Ground-state conditions that use the Hamiltonian: 7 electrons in 6 orbitals of NF⁺ at 1.40 Å

NF⁺, with its nuclei 1.40 Å apart along z. We keep 7 electrons in 6 localized ROHF/cc-pVDZ orbitals of the doublet, and freeze the other 8. Filled in the mean field: 1 = s(N), 2 = σ(N–F), 3 = px(F). Half filled: 4 = px(N). Empty: 5 = py(N), 6 = σ*(N–F).

H = Σ h_pq E_pq + ½ Σ (pq|rs)(E_pq E_rs − δ_qr E_ps), where E_pq = a_p†a_q + b_p†b_q, and a and b annihilate up and down electrons. Our bounds are for this finite model, defined by these rounded integrals, with h_pq = h_qp, (pq|rs) = (qp|rs) = (rs|pq) and all others zero. All energies are in millihartree.
h11 = −4405, h22 = −5095, h33 = −4354, h44 = −4173, h55 = −4139, h66 = −4201, h12 = −286, h16 = −207, h26 = 61, h34 = −27
(11|11) = 772, (11|22) = 489, (11|33) = 330, (11|44) = 710, (11|55) = 673, (11|66) = 555, (22|22) = 824, (22|33) = 685, (22|44) = 550, (22|55) = 543, (22|66) = 728, (33|33) = 880, (33|44) = 398, (33|55) = 404, (33|66) = 618, (44|44) = 761, (44|55) = 651, (44|66) = 589, (55|55) = 687, (55|66) = 575, (66|66) = 706
(12|12) = 31, (13|13) = 6, (14|14) = 135, (15|15) = 126, (16|16) = 68, (23|23) = 45, (24|24) = 21, (25|25) = 19, (26|26) = 230, (34|34) = 50, (35|35) = 6, (36|36) = 28, (45|45) = 35, (46|46) = 33, (56|56) = 31
(11|12) = −19, (11|16) = −59, (11|26) = 160, (11|34) = 79, (22|12) = 44, (22|16) = 82, (22|26) = −78, (22|34) = −28, (33|12) = 11, (33|16) = 67, (33|26) = −210, (33|34) = −122, (44|12) = 20, (44|16) = 8, (44|26) = 143, (44|34) = 78, (55|12) = 17, (55|16) = 9, (55|26) = 117, (55|34) = 52, (66|12) = 24, (66|16) = 48, (66|26) = −24, (66|34) = −11
(12|16) = 42, (12|26) = 22, (12|34) = 7, (13|14) = 26, (13|23) = 2, (13|24) = 7, (13|36) = 4, (13|46) = 7, (14|23) = 18, (14|24) = 21, (14|36) = 6, (14|46) = 26, (15|25) = 18, (15|56) = 23, (16|26) = −17, (16|34) = −9, (23|24) = 6, (23|36) = −27, (23|46) = 19, (24|36) = 10, (24|46) = 23, (25|56) = 19, (26|34) = 87, (35|45) = 6

We want to raise a lower bound on the energy E of the lowest doublet by using that it is an eigenstate, and not just any state. The variational 2-RDM (two-electron reduced density matrix) lower bound, or bootstrap, is a semidefinite program. Its unknowns are the one- and two-body moments (expectation values), and it minimizes ⟨H⟩ under conditions that the true state meets. The moments that it finds, the minimizer, need not be those of any state. They can be taken real, and averaged over spin rotations and the changes of orbitals' signs that leave H unchanged. For an open shell, averaging over rotations makes the program smaller but the bound weaker. They obey the sum rules ⟨N⟩ = 7, ⟨E_pq N⟩ = 7⟨E_pq⟩ and ⟨S²⟩ = ¾. The usual conditions are ⟨O†O⟩ ≥ 0 for every O that removes two electrons (the P condition), adds two (Q) or moves one (G), and each splits into a singlet and a triplet block by the spin of O. We first tried the removal and attachment conditions below on top of P, Q and G, with thresholds just under the exact ones, but together they closed under 1% of the gap. So, to give them more to do, we start with P and Q alone. At each step we try further conditions, going on to larger ones, up to a limit, if none gains much. We shortlist them by their results, and from that list keep the cheapest that gains at least two thirds as much as the best.

For orbital 1, say, n1 = E11, m1 = 2 − n1, q1 = n1 − 1, S1 is its spin, and z1, s1 and d1 project on zero, single and double occupation. A configuration lists the number of electrons in each orbital. The upper bound comes from a trial state, here the lowest doublet eigenvector, at −20531.037. Its main configurations, with their weights rounded down, are 222010 83.1%, 221110 9.1%, 211111 3.2%, 022210 1.2%, 202012 1.1%, 121111 0.74%. Numbers are computed in floating point unless they are called proved. Proved bounds are rounded outwards. Unproved energies and gains can be off by 1 in their last digit, as we round them so that they add up. Working uses the printed numbers, an expectation value given without working uses the unrounded moments, and a 0 may be a small number rounded.

If O takes the state into sectors whose energies are all at least E + Δ, then ⟨O†[H, O]⟩ ≥ Δ⟨O†O⟩. With O a combination of single annihilators (removal) or creators (attachment), this is a matrix condition on the two-body moments, as in the extended Koopmans theorem.

We need proved thresholds Δ. The trial state proves E ≤ −20531.036, and P, Q and G prove these bounds on the neighbouring sectors, all rounded outwards.
Removing an electron gives a singlet, at least −19596.630, or a triplet, at least −19552.667. So removal energies are at least −19596.630 − (−20531.036) ≥ 934.
Adding an electron gives a singlet, at least −20883.066, or a triplet, at least −20943.541. So attachment energies are at least −20943.541 − (−20531.036) ≥ −413.

Step 1. P and Q give −20889.634, which leaves a gap of 358.597. We show a few of the moments, rounded, in units of 10⁻³. We mostly pick ones that differ a lot from the trial state's, or that a test below depends on.
moment | meaning | trial state | minimizer
n4 | electrons in px(N) | 170 | 684
s5 | py(N) singly occupied | 1000 | −205
z3 | px(F) empty | 6 | 41
m2m3 | holes in σ(N–F) times holes in px(F) | 34 | 638
S3·S4 | spin correlation of px(F) and px(N) | −93 | −422
E62 | an electron from σ(N–F) to σ*(N–F) | −99 | −41
E62E43 | electrons from σ(N–F) to σ*(N–F) and from px(F) to px(N) | −313 | −1240
Against the trial state, the minimizer changes the terms of H that move no electrons by +542.77. Among the others, it saves most on moving an electron from σ(N–F) to σ*(N–F) (−373.41), then two electrons from σ(N–F) and px(F) to px(N) and σ*(N–F) (−147.66), then an electron from s(N) to σ*(N–F) (−114.15).

The largest Δ at which each condition holds in the trial state is 1006 for removal and −381 for attachment, and in the minimizer 726 and −317. That leaves out the eigenvectors of the right-hand side's matrix with eigenvalues under 0.0001.

At each step we search separately for broken removal and attachment inequalities, and reserve up to two numbered tests for them in this step, and up to one in each later step, even if other kinds of test promise more. To find the other numbered tests, we scan thousands of simple inequalities at the minimizer, and pick a few that it breaks, favouring short ones with a large estimated gain.

(1) This tests the energy of removing an electron from py(N), with O = b5. We write out the commutator's largest terms, with the moments as plain numbers, and add the others last.
⟨O†[H, O]⟩ = ⟨−316.75 n4 + 181.5 + 200.5 m3 − 279.75 n6 + 200.5 m3q5 + 305 m1 + 305 m1q5 + …⟩ = −316.75(0.6836) + 181.5 + 200.5(0.6822) − 279.75(0.4244) + 200.5(0.5473) + 305(0.2614) + 305(0.2399) + 141.99 ≈ 387.65
⟨O†O⟩ = ⟨½ + ½ q5⟩ = 0.534
With Δ = 934, ⟨O†[H, O]⟩ − Δ⟨O†O⟩ = 387.65 − 934(0.534) ≈ −111.11, which is impossible. The trial state gives 36.16. Mixing in 111.11/147.27 ≈ 75% of the trial state would repair it, so alone it can close at most that much of the gap.

(2) X = m3 − m2 takes integer values, so X² ≥ X.
⟨X⟩ = ⟨m3 − m2⟩ = 682 − 232 = 450
⟨X²⟩ = ⟨m2 + m3 + 2 z2 + 2 z3 − 2 m2m3⟩ = 232 + 682 + 2(66) + 2(41) − 2(638) = −148
⟨½X(X − 1)⟩ = ½(−148) − ½(450) = −299, which is impossible. The trial state gives 44.

Erdahl's T1 condition is ⟨O†O + OO†⟩ ≥ 0 for any sum O of products of three annihilators. The three-body terms cancel. Braces limit O to some orbitals. Three sets in braces give the orbitals for each of O's three factors. We can ask that a few orbitals have a positive reduced density matrix, with only the electron numbers and spins that the other orbitals can complete. Its higher moments are new unknowns, shared with any other condition on those orbitals.
A condition's cost is its number of Lagrange multipliers: one for an equation or inequality, and r(r + 1)/2 for each spin block with r rows, which makes 2034 for P, Q and G. Its least eigenvalue is that of its matrix at the current minimizer, in the moments' units, with a row for each distinct product of operators. Its gain is the rise in the bound when we add it and solve again. A density matrix has a row for each allowed state. Higher moments are chosen to make the least eigenvalue as large as possible, even where kept conditions share them.
To search for good orbitals for a type of condition, we estimate the gains of many choices, solve with up to three of the most promising, and list the best. Other candidates may just take the orbitals of a numbered test. In all we solve with 11 conditions, and list 8.
condition | cost | least eigenvalue | gain
(1) alone | 1 | – | 46.632
density matrix of {2,3} | 15 | −41 | 16.561
attachment energies ≥ −413 | 21 | – | 0.000
removal energies ≥ 934 | 21 | – | 46.632
T1 on {2,3,6} | 37 | −234 | 65.160
T1 on {3}{3,4}{1,2,6} | 51 | −376 | 151.635
singlet G | 666 | −919 | 320.418
triplet G | 666 | −148 | 56.810
We keep singlet G, and the gap falls to 38.179.

Step 2.
moment | meaning | trial state | minimizer
d6 | σ*(N–F) doubly occupied | 16 | 41
q5 | excess electrons in py(N) | 0 | −266
s5 | py(N) singly occupied | 1000 | 712
z1 | s(N) empty | 15 | 77
E62² | a pair from σ(N–F) to σ*(N–F) | −196 | −303

(3) Let T = S1 + S2 + S6, the spin of s(N), σ(N–F) and σ*(N–F), and X = s2 − s1 − s6. If just 2 is singly occupied, X = 1 and a spin is left over, so T² ≥ ¾. Otherwise X ≤ 0. So T² ≥ ¾X.
⟨T² − ¾X⟩ = ⟨(3/2) s1 + (3/2) s6 + 2 S1·S2 + 2 S1·S6 + 2 S2·S6⟩ = (3/2)(−77) + (3/2)(−7) + 2(−6) + 2(−14) + 2(−45) = −256, which is impossible. The trial state gives 18.2.

(4) W = 2 S1·S6 + S1·S3 vanishes unless s(N) has an unpaired electron. If only orbital 6 has one too, W ≥ −3/2, and if only 3 has, W ≥ −¾. If both have, W is ¾ in the quartet and −¾ ± ½√3 in the doublets. So, rounding down, W ≥ −(13/8) s1.
⟨(13/8) s1 + 2 S1·S6 + S1·S3⟩ = (13/8)(−77) + 2(−14) + (−8) ≈ −161, which is impossible. The trial state gives 5.5.

The stability condition is ⟨[O†, [H, O]]⟩ ≥ 0 for every combination O of the E_pq, which keeps N and S and so can't lower the energy.
We solve with 12 conditions, and list 9.
condition | cost | least eigenvalue | gain
(3) alone | 1 | – | 7.384
attachment energies ≥ −413 | 21 | – | 0.000
removal energies ≥ 934 | 21 | – | 0.000
T1 on {1,2,6} | 37 | −20 | 4.369
(3) for every choice of orbitals | 60 | – | 7.989
(4) for every choice of orbitals | 120 | – | 10.611
T1 on {1}{2,4,5}{3,5,6} | 189 | −32 | 8.878
stability condition | 666 | – | 0.000
triplet G | 666 | −50 | 20.392
The last addition has cut the gain of removal energies ≥ 934 from 46.632 to 0.000. We keep triplet G, and the gap falls to 17.787.

Step 3.
moment | meaning | trial state | minimizer
q5 | excess electrons in py(N) | 0 | −40
m2q5 | holes in σ(N–F) times excess electrons in py(N) | 0 | 28
S3·S5 | spin correlation of px(F) and py(N) | −25 | −76
S4·S5 | spin correlation of px(N) and py(N) | 20 | 60
E62 | an electron from σ(N–F) to σ*(N–F) | −99 | −106

(5) An odd number of electrons in s(N) and σ(N–F) leaves a net spin. With Y = m1 + m2 − 2 q5 − 1 and T = S1 + S2, Y + 2Tz is odd, so its square is at least 1, and averaging over rotations gives 3Y² + 4T² ≥ 3.
⟨Y²⟩ = ⟨5 − m1 − m2 + 4 q5 + 2 z1 + 2 z2 − 4 s5 + 2 m1m2 − 4 m1q5 − 4 m2q5⟩ = 5000 − 70 − 72 + 4(−40) + 2(29) + 2(15) − 4(957) + 2(32) − 4(20) − 4(28) = 830
⟨T²⟩ = ⟨¾ s1 + ¾ s2 + 2 S1·S2⟩ = ¾(13) + ¾(41) + 2(−2) = 36.5
⟨3Y² + 4T² − 3⟩ = 3(830) + 4(36.5) − 3000 = −364, which is impossible. The trial state gives 7.7.

T2 is like T1, but for products of a creator followed by two annihilators. T2′ extends T2 by letting each of its two squares add its own single annihilators, on any of the same orbitals, to O. Doublet or quartet limits O to that spin.
We solve with 21 conditions, and list 11.
condition | cost | least eigenvalue | gain
(5) alone | 1 | – | 0.609
attachment energies ≥ −413 | 21 | – | 0.000
removal energies ≥ 934 | 21 | – | 0.000
T1 on {1,2,6} | 37 | −6.5 | 1.512
T1 on {5}{1,2,6}{3,4,5} | 141 | −21 | 2.811
T1 on {1,2,5,6} | 220 | −18 | 3.305
T1 on {1,2,5}{1,2,5}{4,5,6} | 328 | −18 | 3.706
quartet T2 on {1,3,6}†{1,3,4,6}{2,3,4,6} | 465 | −6.7 | 2.161
T2′ on {1,2,6} | 606 | −8.2 | 2.789
T1 on {1,2,4,5,6} | 875 | −18 | 5.179
T2 on {1,2,6}†{2,5,6}{1,2,5,6} | 1206 | −18 | 4.653
We keep T1 on {1,2,5}{1,2,5}{4,5,6}, and the gap falls to 14.081.

Step 4.
moment | meaning | trial state | minimizer
n4 | electrons in px(N) | 170 | 221
q5n6 | excess electrons in py(N) times electrons in σ*(N–F) | 0 | 16
S1·S5 | spin correlation of s(N) and py(N) | −2 | 6
S4·S5 | spin correlation of px(N) and py(N) | 20 | 42
E62 | an electron from σ(N–F) to σ*(N–F) | −99 | −108
Against the trial state, the minimizer changes the terms of H that move no electrons by +24.94. Among the others, it saves most on moving an electron from σ(N–F) to σ*(N–F) (−8.94), then an electron from s(N) to σ*(N–F) (−5.58), then an electron from px(F) to px(N) (−5.18).

(6) This tests the amplitude for moving an electron from s(N) to σ*(N–F) with the T2′ operators u = a1E15, v = m1a5, w = E65a1 and x = E15a6, writing (u,v) for ⟨u†v + vu†⟩.
(u,u) = ⟨m1 − z1 − 2 S1·S5⟩ = 63 − 24 − 2(6) = 27
(v,v) = ⟨m1 + 2 z1⟩ = 63 + 2(24) = 111
(w,w) = ⟨1 − ½ m1 + q5 − ½ n6 − ½ m1q5 + ½ m1n6 − ½ q5n6 − 2 S5·S6⟩ = 1000 − ½(63) + (−14) − ½(93) − ½(7) + ½(53) − ½(16) − 2(0) = 923
(x,x) = ⟨1 − ½ m1 − q5 − ½ n6 + ½ m1q5 + ½ m1n6 + ½ q5n6 − 2 S1·S5⟩ = 1000 − ½(63) − (−14) − ½(93) + ½(7) + ½(53) + ½(16) − 2(6) = 962
(u,v) = ⟨½ m1 + z1⟩ = ½(63) + 24 = 55.5
(u,w) = ⟨½ E61m1 + E51E65⟩ = ½(−11) + (−114) = −119.5
(u,x) = ⟨−½ E61 + ½ E61m1 + ½ E61q5⟩ = −½(77) + ½(−11) + ½(7) = −40.5
(v,w) = ⟨−½ E61m1 + ½ E51E65⟩ = −½(−11) + ½(−114) = −51.5
(v,x) = ⟨−½ E61 − ½ E61m1 − ½ E51E65⟩ = −½(77) − ½(−11) − ½(−114) = 24
(w,x) = ⟨−½ E61²⟩ = −½(−123) = 61.5
For O = 19u − 9v + 2w + x, (O,O) = 361(27) + 81(111) + 4(923) + 962 − 342(55.5) + 76(−119.5) + 38(−40.5) − 36(−51.5) − 18(24) + 4(61.5) = −4542, which is impossible. The trial state gives 3323. So alone it can close at most 4542/7865 ≈ 58% of the gap.

(7) An orbital that is empty or doubly occupied acts as a spin ½ (Anderson's pseudospin), which adding a pair flips. W = ¼[(n5 − 1)(n6 − 1) − (E56² + E65²)] is a product of the pseudospins of py(N) and σ*(N–F). It is ¼ or −¾ if neither is singly occupied, and otherwise 0. So W ≤ ¼(1 − s5).
⟨¼(1 − s5) − W⟩ = ⟨¼ + ¼ q5 − ¼ s5 − ¼ q5n6 + ½ E65²⟩ = 250 + ¼(−14) − ¼(978) − ¼(16) + ½(−2) = −3, which is impossible. The trial state gives 0.

We solve with 16 conditions, and list 12.
condition | cost | least eigenvalue | gain
(6) alone | 1 | – | 0.376
density matrix of {5,6} | 15 | −1.4 | 0.110
removal energies ≥ 934 | 21 | – | 0.000
attachment energies ≥ −413 | 21 | – | 0.000
(7) for every choice of orbitals | 30 | – | 0.065
T2′ on {1,6}†{5}{1,6} | 115 | −11 | 0.729
T1 on {1,2,4,5,6} | 875 | −8.5 | 1.473
T1 on {1,2,3,4,6} | 875 | −11 | 2.418
T1 on {5,6}{1,2,4,5}{1,2,3,4,5} | 1082 | −11 | 2.000
density matrices of {1,2,4,6} and {1,2,5,6} | 1692 | −0.36 | 6.509
T2 on {1,2,6}†{1,2,6}{3,4,5} | 1863 | −13 | 4.198
all of T1 | 2695 | −11 | 3.630
We keep the density matrices of {1,2,4,6} and {1,2,5,6}, and the gap falls to 7.572.

Step 5. The unit is now 10⁻⁴.
moment | meaning | trial state | minimizer
s5 | py(N) singly occupied | 10000 | 9727
m1m3 | holes in s(N) times holes in px(F) | 95 | 340
S4·S5 | spin correlation of px(N) and py(N) | 198 | 413
E62 | an electron from σ(N–F) to σ*(N–F) | −992 | −1115
E31² | a pair from s(N) to px(F) | 170 | 204

(8) W = ¼[(n1 − 1)(n3 − 1) + (E13² + E31²)] is a product of the pseudospins of s(N) and px(F). It is ¼ or −¾ if neither is singly occupied, and otherwise 0. So W ≤ ¼(1 − s3).
⟨¼(1 − s3) − W⟩ = ⟨¼ m1 + ½ z3 − ¼ m1m3 − ½ E31²⟩ = ¼(455) + ½(87) − ¼(340) − ½(204) = −29.75, which is impossible. The trial state gives 22.5. So alone it can close at most 29.75/52.25 ≈ 57% of the gap.

We solve with 11 conditions, and list 9.
condition | cost | least eigenvalue | gain
(8) alone | 1 | – | 0.256
attachment energies ≥ −413 | 21 | – | 0.000
removal energies ≥ 934 | 21 | – | 0.000
(8) for every choice of orbitals | 30 | – | 0.256
density matrices of {1,3,4}, {1,3,6}, {2,3,4} and {3,4,5} | 416 | −17 | 1.952
all of T1 | 2695 | −142 | 2.381
quartet T2 on {2,3,4,5,6}†{1,3,4,5,6}{2,3,4,5,6} | 2850 | −50 | 1.541
T2′ on {1,3,4,5} | 2928 | −216 | 0.991
all of T2′ | 30201 | −225 | 6.024
We keep all of T2′, and the gap falls to 1.548.

How much does the threshold matter? The least removal energy, from the sectors' lowest eigenvalues, is 952.8. We impose the removal condition with several thresholds, valid or not.
Δ | bound at the start | with our other additions
884 | −20861.742 | −20532.585
934 | −20843.002 | −20532.585
1011 | −20812.748 | −20532.412
1056 | −20792.355 | −20520.685
1106 | −20768.067 | −20498.306
From Δ = 1056 on, a result lies above the trial state's −20531.037. So a threshold that is only guessed can give a false bound.

Our five additions cost 33553. Leaving out each addition in turn would lose 0.111, 0.000, 0.000, 0.095 and 6.024. So triplet G, for one, could now be dropped. For comparison, P, Q and G leave 17.787 alone, or 1.643 with all of T2′.

For the member of the multiplet with Sz = S, which S₊ annihilates, instead of the average over rotations, P, Q and G alone would cost 5772 and leave an energy gap of 9.215.

For the conditions that we kept, the Lagrange multipliers write H as a constant plus terms with nonnegative expectation values (a sum-of-squares certificate, too long to print). Rounding them and the trial state, checking in exact arithmetic and rounding the result outwards proves −20532.585 ≤ E ≤ −20531.036.
Evaluating the certificate in the trial state shows where the remaining gap is, rounded so as to add up: 0.041 in Q, 0.555 in singlet G, 0.119 in the density matrices of {1,2,4,6} and {1,2,5,6} and 0.833 in all of T2′. The other conditions have under 0.001 each.